Counting the bound states of the well (1 + r²)e^(−r)

In the continuum in three dimensions, H = −∇² + V(r) (ħ = 1, mass ½), with V(r) = −10(1 + r²)e^(−r). For E = 0, −2 and −4, limit the number N(ℓ) of levels below E with angular momentum ℓ, and the total Σ(2ℓ + 1)N(ℓ).

Limits and their constants are rounded outwards to the digits shown (lower ones down, upper ones up), before being turned into whole counts. The tables' limits and the percentages come from the printed numbers.

In t = ln r, N(ℓ) counts the levels of −d²/dt² − q below −λ², where λ = ℓ + ½ and q = r²(E − V). At E = 0, q = 10r²(1 + r²)e^(−r), which peaks at r ≈ 3.9. As q ≤ 49.92 ≤ 7.5², only ℓ ≤ 6 can count (Hardy). Each nodal interval needs its own share of ∫q₊^p dt, where q₊ = max(q, 0) (Bargmann for p = 1, otherwise Glaser–Martin–Grosse–Thirring):
∫q₊ dt = 70, times 1/2, gives N ≤ 35.00/λ
∫q₊² dt = 9525/4 ≈ 2381.3, times 3/16, gives N ≤ 446.5/λ³
∫q₊⁴ dt ≈ 4129900, times 945/8192, gives N ≤ 476500/λ⁷
Solvable wells in t, with y ∝ r^b, give both limits. Morse's c + A(2y − y²) has ⌈(√A − √(λ² − c))/|b| − ½⌉ levels. Pöschl and Teller's c + Ay/(1 + y)² has ⌈(√(A + b²/4) − 2√(λ² − c))/b − ½⌉ levels. A negative count means none. Interval arithmetic proves:
(a) Aimed at ℓ = 4, y = √(r/3.9) allows q ≥ −212.64 + 260(2y − y²), so N ≥ ⌈31.749 − 2√(λ² + 212.64)⌉.
(b) Aimed at ℓ = 0, y = (r/4.8)^(3/2) allows q ≥ −0.78 + 40(2y − y²), so N ≥ ⌈3.716 − 2√(λ² + 0.78)/3⌉.
(c) Aimed at ℓ = 4, y = (r/3.7)³ allows q ≤ 5.4 + 188y/(1 + y)², so N ≤ ⌈4.098 − 2√(λ² − 5.4)/3⌉ for λ² > 5.4.
(d) Aimed at ℓ = 0, y = (r/3.3)^(5/2) allows q ≤ 0.17 + 228y/(1 + y)², so N ≤ ⌈5.561 − 4√(λ² − 0.17)/5⌉.
The table has the three integral limits that depend on λ, which are to be rounded down, and the lettered ones, which are to be rounded up. Then come the range that all the limits prove, and the true N from a validated node count.
ℓ | p=1 | p=2 | p=4 | (a) | (b) | (c) | (d) | proved | N
0 | 70.0 | 3580 | 61000000 | 2.56 | 3.03 | none | 5.34 | 4–6 | 5
1 | 23.4 | 133 | 27900 | 2.43 | 2.55 | none | 4.41 | 3–5 | 4
2 | 14.0 | 28.6 | 781 | 2.15 | 1.94 | 3.49 | 3.59 | 3–4 | 3
3 | 10.0 | 10.5 | 74.1 | 1.75 | 1.30 | 2.36 | 2.79 | 2–3 | 3
4 | 7.78 | 4.90 | 12.8 | 1.22 | 0.65 | 1.53 | 1.98 | 2 | 2
5 | 6.37 | 2.69 | 3.13 | 0.57 | 0.002 | 0.78 | 1.18 | 1 | 1
6 | 5.39 | 1.63 | 0.98 | −0.19 | −0.66 | 0.06 | 0.38 | 0 | 0
The total, 82, is bracketed by 4 + 9 + 15 + 14 + 18 + 11 = 71 and 6 + 15 + 20 + 21 + 18 + 11 = 91. For ℓ ≤ 6, Bargmann alone allows 473, and all the integrals 337. Numerically, as λ rises from ½, N drops at λ ≈ 0.6095, 2.1060, 3.5896, 5.0249 and 6.4118. These have Σλ ≈ 17.7418 and Σλ³ ≈ 446.293, which are 51% and 99.95% of their Lieb–Thirring limits, 35.00 and 446.5.

At E = −2, q = 10r²(1 + r²)e^(−r) − 2r², which peaks at r ≈ 3.0 and vanishes at 4.78. As q ≤ 26.81 ≤ 5.5², only ℓ ≤ 4 can count. The integrals are about 28.830, 526.81 and 264940, so N ≤ 14.42/λ, 98.78/λ³ and 30570/λ⁷.
(a) Aimed at ℓ = 3, y = (r/3)^(5/4) allows q ≥ −18.83 + 45(2y − y²), so N ≥ ⌈4.866 − 4√(λ² + 18.83)/5⌉.
(b) Aimed at ℓ = 0, y = (r/3.1)² allows q ≥ 26(2y − y²), so N ≥ ⌈2.049 − λ/2⌉.
(c) Aimed at ℓ = 3, y = (r/2.8)⁴ allows q ≤ 5.55 + 92y/(1 + y)², so N ≤ ⌈1.950 − √(λ² − 5.55)/2⌉ for λ² > 5.55.
(d) Aimed at ℓ = 0, y = (r/2.3)³ allows q ≤ 0.23 + 144y/(1 + y)², so N ≤ ⌈3.532 − 2√(λ² − 0.23)/3⌉.
ℓ | p=1 | p=2 | p=4 | (a) | (b) | (c) | (d) | proved | N
0 | 28.9 | 791 | 3920000 | 1.37 | 1.79 | none | 3.44 | 2–4 | 2
1 | 9.62 | 29.3 | 1790 | 1.19 | 1.29 | none | 2.59 | 2–3 | 2
2 | 5.77 | 6.33 | 50.1 | 0.85 | 0.79 | 1.54 | 1.90 | 1–2 | 1
3 | 4.12 | 2.31 | 4.76 | 0.40 | 0.29 | 0.66 | 1.23 | 1 | 1
4 | 3.21 | 1.09 | 0.82 | −0.14 | −0.21 | 0.04 | 0.55 | 0 | 0
The total, 20, is bracketed by 2 + 6 + 5 + 7 = 20 and 4 + 9 + 10 + 7 = 30.

At E = −4, q = 10r²(1 + r²)e^(−r) − 4r², which peaks at r ≈ 2.4 and vanishes at 3.50. As q ≤ 12.29 ≤ 4.5², only ℓ ≤ 3 can count. The integrals are about 11.943, 97.624 and 10188, so N ≤ 5.972/λ, 18.31/λ³ and 1176/λ⁷.
(a) Aimed at ℓ = 0, y = (r/2.4)² allows q ≥ −0.16 + 11(2y − y²), so N ≥ ⌈1.158 − √(λ² + 0.16)/2⌉.
(b) Aimed at ℓ = 2, y = (r/2.3)⁴ allows q ≤ 2.51 + 40y/(1 + y)², so N ≤ ⌈1.159 − √(λ² − 2.51)/2⌉ for λ² > 2.51.
(c) Aimed at ℓ = 0, y = (r/2)³ allows q ≤ 0.19 + 56y/(1 + y)², so N ≤ ⌈2.045 − 2√(λ² − 0.19)/3⌉.
ℓ | p=1 | p=2 | p=4 | (a) | (b) | (c) | proved | N
0 | 11.95 | 147 | 151000 | 0.83 | none | 1.89 | 1–2 | 1
1 | 3.99 | 5.43 | 68.9 | 0.38 | none | 1.09 | 1–2 | 1
2 | 2.39 | 1.18 | 1.93 | −0.11 | 0.20 | 0.41 | 0–1 | 1
3 | 1.71 | 0.43 | 0.19 | −0.61 | −0.40 | −0.27 | 0 | 0
The total, 9, is bracketed by 1 + 3 = 4 and 2 + 6 + 5 = 13.